The best shape of cluster for the Hubbard model on the square lattice with diagonal bonds at n = 1

Spin-½ electrons move on an infinite two-dimensional lattice. The bond vectors, in the lattice basis, are of two types:
  α (sides): (1,0), (0,1), with t = 1
  β (diagonals): (1,1), (1,−1), with t = −0.3
Each site has eight bonds.

  H = −Σ_bonds t T_ij + Σ_sites U d_i,

with T_ij = Σ_σ (c†_iσ c_jσ + h.c.), n_i = n_i↑ + n_i↓ and d_i = n_i↑ n_i↓. Here U = 1. There is n = 1 electron per site, and e is the ground-state energy per site.

Which of these clusters of six sites gives the highest lower bound on e? Sites are named by position, so 10 is the site at (1,0).
  (a) 00 02 04 11 13 21
  (b) 00 01 03 11 13 22
  (c) 01 02 03 10 13 23
  (d) 00 01 02 11 20 22
  (e) 00 01 02 04 12 13
  (f) 01 02 03 10 12 22
  (g) 00 01 02 10 11 20
  (h) 01 02 10 11 12 21
  (i) 00 01 02 10 11 12

Bounds are rounded outwards (lower ones down, upper ones up). Gaps come from the printed numbers.

Averaging a ground state over the lattice's symmetries keeps its energy and gives equivalent terms equal means. So if a cluster operator h has the same total coefficient, for each type of term, as one cell of H − μ Σ n_i, then e − μ = ⟨h⟩, which is at least the lowest level λ of h over all sectors of particle number and Sᶻ. Each bound has its own best μ, and a cluster's means refer to a mixture of the lowest states of h with the right density. A cell has two α bonds and two β bonds, so with the sites numbered as listed, equal weights are:
cluster | bonds | shape | weight of a bond (α, β) | of a site
(a) | α 46, β 14 24 25 35 | tree | 2, 1/2 | 1/6
(b) | α 12 24 35, β 14 46 56 | triangle, three dangling sites | 2/3, 2/3 | 1/6
(c) | α 12 23 35 56, β 14 25 | triangle, three dangling sites | 1/2, 1 | 1/6
(d) | α 12 23 24, β 14 34 45 46 | two triangles, two dangling sites | 2/3, 1/2 | 1/6
(e) | α 12 23 35 56, β 25 36 46 | two triangles, two dangling sites | 1/2, 2/3 | 1/6
(f) | α 12 23 25 56, β 14 15 35 | two triangles, two dangling sites | 1/2, 2/3 | 1/6
(g) | α 12 14 23 25 45 46, β 15 24 35 56 | six triangles | 1/3, 1/2 | 1/6
(h) | α 12 14 25 34 45 46, β 13 15 24 36 56 | seven triangles | 1/3, 2/5 | 1/6
(i) | α 12 14 23 25 36 45 56, β 15 24 26 35 | eight triangles | 2/7, 1/2 | 1/6

Upper bounds come from trial states. Uncorrelated sites, filled at random so as to minimize just the on-site terms, have energy 0. A Hartree–Fock state with no appreciable local spins and about equal densities on all sites gives e ≤ −1.4121. Separate strips holding 3/4 of the bonds, in matrix-product states of bond dimension 50, give e ≤ −1.1933. A gap is the distance from a lower bound to −1.4121, relative to the energy 1.4121 gained over the uncorrelated sites.

Each bound is at its best μ. N lists the particle numbers in one optimal mixture, with uncertified probabilities.
cluster | equal weights | optimized weights | gap | N | seconds
(a) | −4.2701 | −3.8466 | 172% | 3 (0.031), 4 (0.351), 5 (0.053), 6 (0.119), 7 (0.099), 8 (0.293), 9 (0.054) | 0.8
(b) | −3.3885 | −2.5895 | 83% | 2 (0.010), 3 (0.146), 4 (0.024), 5 (0.074), 6 (0.483), 7 (0.071), 8 (0.054), 9 (0.134), others (0.004) | 0.7
(c) | −2.9886 | −2.5318 | 79% | 4 (0.022), 5 (0.301), 6 (0.353), 7 (0.301), 8 (0.023) | 0.6
(d) | −2.5306 | −2.2270 | 58% | 4 (0.06), 5 (0.20), 6 (0.47), 7 (0.22), 8 (0.04), others (0.01) | 0.6
(e) | −2.8364 | −2.4266 | 72% | 4 (0.023), 5 (0.340), 6 (0.274), 7 (0.340), 8 (0.023) | 0.6
(f) | −2.7535 | −2.2270 | 58% | 4 (0.01), 5 (0.39), 6 (0.19), 7 (0.41) | 2
(g) | −2.2033 | −1.7855 | 26% | 5 (0.137), 6 (0.726), 7 (0.137) | 0.7
(h) | −2.1344 | −1.7701 | 25% | 4 (0.032), 5 (0.119), 6 (0.692), 7 (0.127), 8 (0.029), others (0.001) | 0.5
(i) | −1.9505 | −1.7869 | 27% | 6 | 0.3

Cluster (h) is best after optimization, while with equal weights (i) is best. Reweighting helps (b) most, by 0.7990.

The weights of (a), at μ = 0.5, round to
  h = −2 T_46 + 0.3 T_14 + 0.3 T_24 + 0.77 d_4 + 0.23 d_6 − 0.38 n_4 − 0.12 n_6.
With 0, 1, 2, … electrons the lowest levels are about 0.00, −2.30, −4.346, −4.347, −4.347, −4.347, −4.347, −4.347, −4.347, −4.347, −4.347, −2.30, 0.00. The proved minimum gives e ≥ −4.3466 + 0.5 = −3.8466.

The weights of (g), at μ = −0.67, round to
  h = −0.94(T_12 + T_14)/2 − 0.12(T_23 + T_46)/2 − 0.94(T_25 + T_45)/2 + 0.29 T_15 + 0.31 T_24 + (d_2 + d_4)/2 + 0.29 n_1 + 0.09(n_2 + n_4)/2 − 0.01(n_3 + n_6)/2 + 0.3 n_5.
The levels are about 0.00, −0.48, −0.92, −1.07, −1.120, −1.121, −1.122, −1.117, −1.112, −1.07, −0.93, 0.67, 2.34. The proved minimum gives e ≥ −1.1217 − 0.67 = −1.7917. A separate certificate, not shown, has less rounded coefficients, and its own minimum over all particle numbers gives −1.7855.

For (h), at μ = −0.69, h is the sum over rows of the coefficient times the average of the operators.
operators | equal share | mean at equal shares (uncertified) | optimized coefficient, rounded
T_ij on α bonds, total −2:
  T_12, T_25 | 1/3 | 1.25 | −0.61
  T_14, T_45 | 1/3 | 0.66 | −1
  T_34, T_46 | 1/3 | 1.21 | −0.39
T_ij on β bonds, total 0.6:
  T_13, T_56 | 2/5 | −0.98 | 0
  T_15 | 1/5 | 0.02 | 0.3
  T_24 | 1/5 | −0.18 | 0.3
  T_36 | 1/5 | −0.26 | 0
d_i, total 1:
  d_1, d_5 | 1/3 | 0.22 | 0
  d_2 | 1/6 | 0.26 | 0.21
  d_3, d_6 | 1/3 | 0.17 | 0
  d_4 | 1/6 | 0.34 | 0.79
n_i, total 0.69:
  n_1, n_5 | 1/3 | 0.98 | 0.59
  n_2 | 1/6 | 1.06 | 0.19
  n_3, n_6 | 1/3 | 0.90 | 0.01
  n_4 | 1/6 | 1.18 | −0.1
The levels are about 0.00, −0.63, −1.01, −1.080, −1.085, −1.090, −1.090, −1.085, −1.080, −0.92, −0.70, 0.78, 2.38. The proved minimum gives e ≥ −1.0902 − 0.69 = −1.7802. A separate certificate with less rounded coefficients gives −1.7701. Equal weights let ⟨T_15⟩ exceed ⟨T_13⟩ by 1.00, and the optimum brings both to about −0.02.

The gap 0.3580 of (h) splits among the terms of H by the difference of their uncertified means:
term | coefficient per site | mean in the bound | in the best trial state | part of the gap
T_ij on α bonds | −2 | 0.9836 | 0.7952 | 0.377
T_ij on β bonds | 0.6 | −0.0218 | −0.1197 | −0.059
d_i | 1 | 0.2103 | 0.2500 | 0.040

Two shapes can share H, each adding its own λ. Pairing (h) with (a), (b), (c), (d), (e), (f), (g) or (i) gains nothing at this precision.

Result: −1.7701 ≤ e ≤ −1.4121, a gap of 25%. The lower bound comes from the separate certificate for cluster (h).

With U tripled, the optimized bounds become (a) −3.4057, (b) −2.1762, (c) −2.1051, (d) −1.8263, (e) −2.0027, (f) −1.8211, (g) −1.4385, (h) −1.4065 and (i) −1.4298, so the lead is unchanged.